Alignment of HgCl₂ in 10 GW/cm²

Treat HgCl₂ as a rigid linear rotor with B = 1.385 GHz. A nonresonant laser of 10 GW/cm², polarized linearly, acts on its polarizability anisotropy of 8 Å³ (B3LYP/def2-TZVPPD). The coupling is 0.3163 GHz per Å³·GW/cm². In units of B, rounded, with constants dropped and nuclear spin ignored,

H = J² − 18.3 cos²θ,

where θ is the angle between axis and field. The angular momentum J has projection M = 0 on the field. Bound the lowest energy E in this sector, and its ⟨cos²θ⟩. All claims are about this model, not about experiment.

Bounds, including derived ones and the tabulated min U and max U, are rounded outwards (lower ones down, upper ones up). Slacks come from the printed numbers.

Put c = cos θ and write the state's θ dependence as f(c). Then H takes f to −(1 − c²)f″ + 2cf′ + (−18.3c²)f. Dropping the derivatives gives E ≥ −18.30, from c = −1. The field-free state f = 1 has ⟨c⟩ = 0 and ⟨c²⟩ = 1/3, so E ≤ −6.100.

For f = exp(∫W dc) the local energy is

U = −18.3c² + 2cW − (1 − c²)(W′ + W²),

and Barta's inequalities put E between its least and greatest values on [−1, 1]. The least is concave in W, so finding a good polynomial W is a convex problem.

W = 3.7c gives U = −3.7 − 20.89c² + 13.69c⁴, with minima −11.669 at c = ±0.87.

W = 5.396c − 1.808c³ gives U ≈ −5.396 − 25.8048c² + 39.5888c⁴ − 22.7808c⁶ + 3.2689c⁸, with minima −11.124 at c = ±0.78 and −11.124 at c = ±1.

W = 6.912c − 5.154c³ + 1.947c⁵ gives U ≈ −6.912 − 29.87774c² + 83.51964c⁴ − 111.09894c⁶ + 73.54872c⁸ − 23.86049c¹⁰ + 3.79081c¹², with minima −10.9622 at c = ±0.66 and −10.9624 at c = ±0.94.

In the table, Ritz's upper bound uses a polynomial f of one degree more than W. Degree 25 gives E ≤ −10.86677246, which is 4.77 below the field-free state's energy. Slack is the distance from min U up to that bound, relative to 4.77. The moments are those of the dual optimum, an uncertified distribution on the lowest points of U.

degree of W | min U | slack | max U | Ritz | ⟨c²⟩ | time
1 | −11.67 | 17% | −3.7 | −10.44 | 0.769 | 30 ms
3 | −11.13 | 5.5% | −5.3 | −10.8567 | 0.757 | 50 ms
5 | −10.963 | 2.0% | −6.9 | −10.866705 | 0.756 | 90 ms
7 | −10.913 | 0.97% | −8.0 | −10.86677229 | 0.756 | 100 ms
9 | −10.889 | 0.47% | −9.0 | −10.86677246 | 0.757 | 200 ms
11 | −10.878 | 0.24% | −9.7 | −10.86677246 | 0.757 | 300 ms

The state of degree 25 has ⟨c²⟩ = 0.756. Altogether −10.878 ≤ E ≤ −10.86677246, or about −15.05 GHz for HgCl₂. Ritz's bound is at least as close as Barta's in every row.

E is concave in the coupling x = 18.3 of cos²θ, with slope −⟨cos²θ⟩. Lower bounds on either side (each from its own W), with the Ritz bound at x (rounded up), therefore enclose the slope. W of degree 1 gives E ≥ −4.5 at x = 8.3 and E ≥ −19.7 at 28.3, so (−4.5 + 10.8)/10 ≤ ⟨cos²θ⟩ ≤ (−10.8 + 19.7)/10, or 0.63 ≤ ⟨cos²θ⟩ ≤ 0.89. W of degree 3 gives E ≥ −4.1 at x = 8.3 and E ≥ −19 at 28.3, so (−4.1 + 10.8)/10 ≤ ⟨cos²θ⟩ ≤ (−10.8 + 19)/10, or 0.67 ≤ ⟨cos²θ⟩ ≤ 0.82. W of degree 11 gives E ≥ −8.648 at x = 15.3 and E ≥ −13.18 at 21.3, so (−8.648 + 10.866)/3 ≤ ⟨cos²θ⟩ ≤ (−10.866 + 13.18)/3, or 0.739 ≤ ⟨cos²θ⟩ ≤ 0.772.

Gaps and ratios use the printed bounds unless stated. Intermediate decimals and uncertified values are each rounded from full precision. The final lower bound is the table's at degree 11.